Weighted cluster bounds for the ionic t–V model on the sawtooth chain at n = 1/2

Spinless fermions move on an infinite one-dimensional lattice with sites A and B in each cell. Each cell's bonds, with the far end's cell offset in brackets, are of two types:
  α (base): A–A(1), with t = 1
  β (teeth): A–B, B–A(1), with t = 1.4
Coordination numbers are 4 for A, and 2 for B.

  H = Σ_bonds [−t T_ij + V q_i q_j] + Σ_sites ε q_i,

with T_ij = c†_i c_j + h.c. and q_i = n_i − ½. Here V = −0.5; ε = −2 on A; ε = 2 on B. There are n = 1/2 fermions per site, or 1 per cell, and e is the ground-state energy per site. How well do clusters of 2 to 14 sites bound e from below?

Bounds are rounded outwards (lower ones down, upper ones up), and levels are rounded down unless marked “about”. Unless stated otherwise, gaps and percentages come from the printed numbers.

Single bonds. Sharing each site's terms equally among its bonds writes H − μ Σ q_i, with μ = 1, as a sum of two-site operators h.
  α, 1 per cell (1 = A, 2 = A): h = −T_12 − 0.5 q_1 q_2 − 0.75(q_1 + q_2). With N = 0 to 2 fermions the lowest levels are 0.625, −0.875 and −0.875.
  β, 2 per cell (1 = A, 2 = B): h = −1.4 T_12 − 0.5 q_1 q_2 − 0.75 q_1 + 0.5 q_2. The levels are 0, −1.4082 and −0.25.
A cell has ⟨Σ q_i⟩ = 0, so e ≥ [−0.875 + 2 × (−1.4082)]/2 = −1.8457.

Upper bounds come from trial states. Uncorrelated sites, filled at random so as to minimize just the on-site terms, have energy −0.9375. A Hartree–Fock state with about equal densities on equivalent sites gives e ≤ −1.289215. A matrix-product state of bond dimension 16 gives e ≤ −1.289294. A gap is the distance from a lower bound to −1.289294, relative to the energy −0.9375 + 1.289294 = 0.351794 gained over the uncorrelated sites.

Anderson's clusters. Averaging a ground state over the lattice's symmetries keeps its energy and gives equivalent terms equal means. So if a cluster operator h has the same total coefficient, for each type of term, as one cell of H − μ Σ q_i, then 2e = ⟨h⟩, which is at least the lowest level λ of h over all sectors of particle number. Each bound has its own best μ, and a cluster's means refer to a mixture of the lowest states of h with the right density. The table gives the lower bound on e when each total is shared equally, and when the shares are optimized. Sites are named by position, so B1 is site B of cell 1.
row | sites | shape | bonds | largest sector | equal weights | optimized | gap | seconds
(a) | A0 B0 A1 | triangle | 1α 2β | 3 | −1.344625 | −1.344625 | 16% | <0.1
(b) | A0 B0 A1 B1 | triangle, one dangling site | 1α 3β | 6 | −1.387124 | −1.344625 | 16% | <0.1
(c) | A0 B0 A1 B1 A2 | two triangles | 2α 4β | 10 | −1.328659 | −1.308925 | 5.6% | <0.1
(d) | A0 B0 A1 B1 A2 B2 | two triangles, one dangling site | 2α 5β | 20 | −1.344843 | −1.308898 | 5.6% | 0.1
(e) | A0 B0 A1 B1 A2 B2 A3 | three triangles | 3α 6β | 35 | −1.319449 | −1.297110 | 2.2% | 0.1
(f) | A0 B0 A1 B1 A2 B2 A3 B3 | three triangles, one dangling site | 3α 7β | 70 | −1.328510 | −1.297099 | 2.2% | 0.3
(g) | A0 B0 A1 B1 A2 B2 A3 B3 A4 | four triangles | 4α 8β | 126 | −1.313597 | −1.292748 | 0.98% | 0.2
(h) | A0 B0 A1 B1 A2 B2 A3 B3 A4 B4 | four triangles, one dangling site | 4α 9β | 252 | −1.319701 | −1.292748 | 0.98% | 0.8
(i) | A0 B0 A1 B1 A2 B2 A3 B3 A4 B4 A5 B5 | five triangles, one dangling site | 5α 11β | 924 | −1.314149 | −1.290931 | 0.47% | 3
(j) | A0 B0 A1 B1 A2 B2 A3 B3 A4 B4 A5 B5 A6 B6 | six triangles, one dangling site | 6α 13β | 3432 | −1.310318 | −1.290124 | 0.24% | 20
With equal weights (b), (d), (f), (h) and (i) each lose to some smaller cluster. Optimized, (c) with 5 sites beats every equal-weight row.

Number the sites as listed, from 1. Row (b) has bonds α 13, β 12 23 34. Its optimized weights, at μ = 0.12, round to
  h = −T_13 − 1.03 T_12 − 1.29 T_23 − 0.48 T_34 − 0.5 q_1 q_3 − 0.58 q_1 q_2 − 0.06 q_2 q_3 − 0.36 q_3 q_4 − 0.53 q_1 − 1.59 q_3 + 1.25 q_2 + 0.63 q_4.
With 0, 1, 2, … fermions the lowest levels are about −0.26, −2.687, −2.689, −2.09, −0.50. The proved minimum gives e ≥ −2.689254/2 = −1.344627. A separate certificate, not shown, has less rounded coefficients, and its own minimum over all particle numbers gives −1.344625.

Row (c) has bonds α 13 35, β 12 23 34 45. Its optimized weights, at μ = 0.39, round to
  h = −(T_13 + T_35)/2 − 0.96(T_12 + T_45)/2 − 1.84(T_23 + T_34)/2 − 0.5(q_1 q_3 + q_3 q_5)/2 − 0.38(q_1 q_2 + q_4 q_5)/2 − 0.62(q_2 q_3 + q_3 q_4)/2 − 0.5(q_1 + q_5)/2 − 1.89 q_3 + 1.61(q_2 + q_4)/2.
The levels are about 0.01, −2.21, −2.617, −2.618, −1.84, −0.77. The proved minimum gives e ≥ −2.617985/2 ≥ −1.308993. A separate certificate with less rounded coefficients gives −1.308925.

Row (g) has bonds α 13 35 57 79, β 12 23 34 45 56 67 78 89. In its certificate, at μ = 0.688, h is the sum over rows of the coefficient times the average of the operators.
operators | equal share | mean at equal shares (uncertified) | optimized coefficient, rounded
T_ij on α bonds, total −1:
  T_13, T_79 | 1/2 | −0.03 | −0.339
  T_35, T_57 | 1/2 | 0.03 | −0.661
T_ij on β bonds, total −2.8:
  T_12, T_89 | 1/4 | 0.48 | −0.202
  T_23, T_78 | 1/4 | 0.44 | −0.52
  T_34, T_67 | 1/4 | 0.46 | −0.931
  T_45, T_56 | 1/4 | 0.45 | −1.147
q_i q_j on α bonds, total −0.5:
  q_1 q_3, q_7 q_9 | 1/2 | 0.14 | −0.124
  q_3 q_5, q_5 q_7 | 1/2 | 0.11 | −0.376
q_i q_j on β bonds, total −1:
  q_1 q_2, q_8 q_9 | 1/4 | −0.21 | −0.116
  q_2 q_3, q_7 q_8 | 1/4 | −0.17 | −0.08
  q_3 q_4, q_6 q_7 | 1/4 | −0.18 | −0.432
  q_4 q_5, q_5 q_6 | 1/4 | −0.17 | −0.372
q_i on A, total −2.688:
  q_1, q_9 | 2/5 | 0.41 | −0.105
  q_3, q_7 | 2/5 | 0.34 | −1.435
  q_5 | 1/5 | 0.33 | −1.148
q_i on B, total 1.312:
  q_2, q_8 | 1/2 | −0.37 | 0.206
  q_4, q_6 | 1/2 | −0.36 | 1.106
The levels are about 0.31, −1.20, −2.04, −2.547, −2.585, −2.586, −2.46, −2.31, −1.77, −1.06. The proved minimum gives e ≥ −2.585505/2 ≥ −1.292753. A separate certificate with less rounded coefficients gives −1.292748. Equal weights let ⟨q_1⟩ exceed ⟨q_5⟩ by 0.08, and the optimum brings both to about 0.37.

Reweighting (g) gains 0.020849, or 86% of its gap at equal weights. By the unrounded bounds of separate runs, reweighting only q_i q_j gives 57% of that gain, only q_i gives 34% and only T_ij gives 13%. Reweighting all but q_i q_j gives over 99%, all but q_i gives 86% and all but T_ij gives 89%.

The gap 0.003454 of (g) splits among the terms of H by the difference of their uncertified means:
term | coefficient per site | mean in the bound | in the best trial state | part of the gap
T_ij on α bonds | −0.5 | −0.01692 | −0.03251 | 0.00780
T_ij on β bonds | −1.4 | 0.43912 | 0.43377 | 0.00749
q_i q_j on α bonds | −0.25 | 0.13875 | 0.14327 | −0.00113
q_i q_j on β bonds | −0.5 | −0.18656 | −0.19024 | 0.00184
q_i on A | −1 | 0.37252 | 0.37879 | −0.00627
q_i on B | 1 | −0.37252 | −0.37879 | −0.00627
These approximate parts add up to 0.00346.

Result: −1.290124 ≤ e ≤ −1.289294, a gap of 0.24%. The lower bound comes from row (j), by a separate certificate that is not shown.